Squares of spin sums for a Heisenberg magnet on a tetrahedron

Site i has spin sᵢ and spin vector Sᵢ (ħ = 1). Enclose the lowest eigenvalue E₀ of
  (a) H = 2S₁·S₂ + S₁·S₃ + S₁·S₄ + S₂·S₃ + S₂·S₄ + S₃·S₄, with all spins 1
  (b) H = S₁·S₂ + S₁·S₃ + 4S₁·S₄ + S₂·S₃ + 4S₂·S₄ + 4S₃·S₄, with all spins 1

(a) Each Sᵢ² is a number, so any diagonal may be added to the matrix of couplings. The diagonal (2, 2, 1, 1) makes it positive semidefinite:
  2H + 2S₁² + 2S₂² + S₃² + S₄² = (S₁ + S₂ + S₃ + S₄)² + (S₁ + S₂)².
So E₀ ≥ −[2·2 + 2·2 + 2 + 2]/2 = −6.

For an upper bound, take coherent spins in a plane, with sites 1 to 4 at 0°, 180°, 300°, 120°. Each bond gives its coupling times sᵢsⱼ times a cosine. Leaving out any zeros, ⟨H⟩ = 2·(−1) + 1/2 − 1/2 − 1/2 + 1/2 − 1 = −3. For classical vectors of lengths sᵢ the same identity gives H ≥ −3, so this is a classical ground state.

To do better, take the state with
  the singlets S₁·S₂ = S₃·S₄ = −2
A bond between separate factors of the state gives ⟨Sᵢᶻ⟩⟨Sⱼᶻ⟩. This gives ⟨H⟩ = 2·(−2) − 2 = −6. The bounds meet, so E₀ = −6.

(b) The diagonal (2, 2, 2, 12) makes the couplings positive semidefinite:
  2H + 2S₁² + 2S₂² + 2S₃² + 12S₄² = (1/2)(2S₁ + S₂ + S₃ + 4S₄)² + (S₂ + S₃ + 2S₄)² + (1/2)(S₂ − S₃)².
So E₀ ≥ −[2·2 + 2·2 + 2·2 + 12·2]/2 = −18. Not every square can vanish:
  (S₂ + S₃ + 2S₄)² ≥ 2. With A = S₂ + S₃ and B = S₄ it equals 2(A + B)² − A² + 2B², which is least when A + B, A and B have the spins 0, 1 and 1.
  (S₂ − S₃)² ≥ 2. With A = S₂ and B = S₃ it equals −(A + B)² + 2A² + 2B², which is least when the spins are 2, 1 and 1.
This adds [2 + (1/2)·2]/2, and E₀ ≥ −33/2 = −16.5.

For an upper bound, take coherent spins in a plane, with sites 1 to 4 at 0°, 0°, 0°, 180°. Then ⟨H⟩ = 1 + 1 + 4·(−1) + 1 + 4·(−1) + 4·(−1) = −9. For classical vectors the same identity gives H ≥ −9, so this is a classical ground state.

To do better, take the state with
  S₁ + S₂ + S₃ (spin 3) and S₄ coupled to spin 2 up, with scalar product −4 and ⟨S₁ᶻ⟩ = ⟨S₂ᶻ⟩ = ⟨S₃ᶻ⟩ = 8/9, ⟨S₄ᶻ⟩ = −2/3
In a group of sites at its largest spin p, Sᵢ acts as sᵢ/p times the group's spin, and an inner bond gives sᵢsⱼ. The moments follow from a rule: if spins p and q are coupled to total spin S with Sᶻ = S, the first has the mean z component [S(S+1) + p(p+1) − q(q+1)]/(2S + 2). This gives ⟨H⟩ = 1 + 1 + 4·(−4/3) + 1 + 4·(−4/3) + 4·(−4/3) = −13.

Hence −16.5 ≤ E₀ ≤ −13, a gap of 27% of the trial energy's depth below the spectrum's mean (at 0). Numerically (uncertified) E₀ ≈ −13.0000, so the lower bound has all of the slack.